Density-matrix conditions for an open sawtooth chain of 4 triangles in the attractive Hubbard model

The nine sites have one orbital each, and the 12 bonds are 1–2–3–4–5, 1–6, 2–6, 2–7, 3–7, 3–8, 4–8, 4–9 and 5–9. The Hamiltonian is H = −t Σ hᵢⱼ + U Σ nᵢ↑nᵢ↓, where hᵢⱼ = Σσ (c†ᵢσ cⱼσ + h.c.) hops along a bond. Here t = 1 and U = −6, so energies are in units of t.

We bound E₀, the lowest energy of this finite lattice model with nine electrons and any spin, by minimizing ⟨H⟩ under conditions that every two-electron density matrix obeys. The dual solutions are verified in interval arithmetic.

Bounds are rounded outwards (lower ones down, upper ones up, after a tiny safety margin that can shift even round values). Gaps, gains and their percentages come from the printed numbers.

The one-electron levels are −2.947, −2.170, −1.159, −0.311, 1 (twice), 1.286, 1.481 and 1.821, so nine free electrons leave an open shell, with one in the two orbitals at 1. The best determinant found gives E₀ ≤ −28.558 and a Lanczos vector of spin 1/2 over 15,876 determinants gives E₀ ≤ −30.027, a correlation energy of 1.469.

Averaged over spin rotations and the eight permutations of the sites that preserve H, the one- and two-electron density matrices have 442 distinct entries, which fix ⟨H⟩ and are tied by ⟨Σnᵢ⟩ = 9 and ⟨c†c(Σnᵢ − 9)⟩ = 0. Condition D asks for ⟨A†A⟩ ≥ 0 for every combination A of products cc, which gives blocks of 45 singlet and 36 triplet pairs. Alone, it lets all 36 electron pairs take the ground state of two electrons with the one-body terms divided by 8. That energy is at least −6.0345 for a singlet and −0.6397 for a triplet, so E₀ ≥ 36×(−6.0345) = −217.2420. This puts 3.30 electrons in one orbital.

Q does the same for c†c†, and G for c†c less a constant, with 81 charge and 81 spin operators. T1 and T2 ask for ⟨A†A + AA†⟩ ≥ 0 with A made of ccc or of c†cc, in which three-electron terms cancel; T2 has 729 spin-½ and 324 spin-3/2 operators. Symmetry splits the blocks further.

conditions | largest block | seconds | E₀ ≥ | gap/correlation energy
DQ | 18 | 0.1 | −216.001 | 12660%
DG | 27 | 0.4 | −32.525 | 170%
DQG | 27 | 0.5 | −32.167 | 146%
DQG + T1 | 70 | 1.7 | −32.038 | 137%
DQG + T2 terms within a bond | 31 | 0.6 | −32.137 | 144%
DQG + T2 terms on any two sites | 73 | 1.1 | −31.901 | 128%
DQG + T1 + T2 | 214 | 16 | −31.752 | 117%
DQG at Sᶻ = ½, without the spin average | 53 | 4.0 | −30.924 | 61%

The optima found violate the missing conditions by these lowest eigenvalues, for A with a unit vector of coefficients over distinct products of spin orbitals.

optimum | Q (singlet, triplet) | G (charge, spin) | T1 (spin ½, 3/2) | T2 (spin ½, 3/2)
D | −1.7, −1.6 | −8.9, −12 | −2.6, −2.6 | −12, −12
DQ | imposed | −1.7, −3.5 | −0.50, −0.50 | −3.5, −3.5
DG | −0.14, −0.032 | imposed | −0.13, −0.064 | −0.18, −0.094
DQG | imposed | imposed | −0.082, −0.085 | −0.11, −0.071
DQG + T1 | imposed | imposed | imposed | −0.055, −0.032

A most violated T2 operator at the DQG optimum has 0.1%, 41.2% and 58.7% of its weight on one, two and three sites. Of the 0.415 that T1 and T2 gain together, T1 alone brings 31% and T2 within bonds 7%. Taking one block out of DQG lowers its unrounded bound by 183.834 for G's spin block, 0.207 for Q's singlets, 0.064 for G's charge block and 0.025 for D's singlets, and by under 0.001 for Q's triplets or D's triplets. Some of the uncertified optimal moments compare with the symmetry-averaged trial state's as follows.

moment | DQ | DQG | all five | trial state
⟨n₁⟩ | 1.000 | 1.063 | 1.043 | 0.847
⟨n₂⟩ | 1.000 | 0.764 | 0.754 | 0.717
⟨n₃⟩ | 1.000 | 0.805 | 0.789 | 0.926
⟨n₇⟩ | 1.000 | 1.206 | 1.266 | 1.625
⟨n₁↑n₁↓⟩ | 4.000 | 0.478 | 0.465 | 0.341
⟨n₂↑n₂↓⟩ | 4.000 | 0.302 | 0.287 | 0.219
⟨n₃↑n₃↓⟩ | 4.000 | 0.319 | 0.303 | 0.287
⟨n₇↑n₇↓⟩ | 4.000 | 0.542 | 0.573 | 0.719
⟨h₁₂⟩ | 0.000 | 0.683 | 0.655 | 0.696
⟨h₁₆⟩ | 0.000 | 0.775 | 0.823 | 1.086
⟨h₂₃⟩ | 0.000 | 0.608 | 0.587 | 0.813
⟨h₂₇⟩ | 0.000 | 0.790 | 0.760 | 0.623
⟨h₃₇⟩ | 0.000 | 0.785 | 0.747 | 0.521
⟨S₁·S₂⟩ | 0.000 | −0.028 | −0.032 | −0.030
⟨S₁·S₆⟩ | 0.000 | −0.038 | −0.044 | −0.060
⟨S₂·S₃⟩ | 0.000 | −0.020 | −0.026 | −0.029
⟨S₂·S₇⟩ | 0.000 | −0.035 | −0.038 | −0.022
natural occupation 4 | 1.000 | 1.556 | 1.532 | 1.640
natural occupation 5 | 1.000 | 0.676 | 0.631 | 0.994
natural occupation 6 | 1.000 | 0.676 | 0.631 | 0.304

As U varies, the first three rungs give these lower bounds.

U | best determinant | trial spin | E₀ ≤ | DQ | DG | DQG | last gap/correlation energy
−4 | −21.975 | 1/2 | −23.224 | −144.001 | −24.929 | −24.605 | 111%
1 | −9.968 | 1/2 | −10.082 | −10.550 | −10.238 | −10.160 | 68%
2 | −7.801 | 1/2 | −8.252 | −9.506 | −8.719 | −8.539 | 64%
4 | −4.188 | 1/2 | −5.437 | −8.141 | −6.511 | −6.256 | 66%
8 | −2.019 | 1/2 | −2.905 | −6.551 | −4.078 | −3.858 | 108%
16 | −1.003 | 1/2 | −1.486 | −4.873 | −2.180 | −2.103 | 128%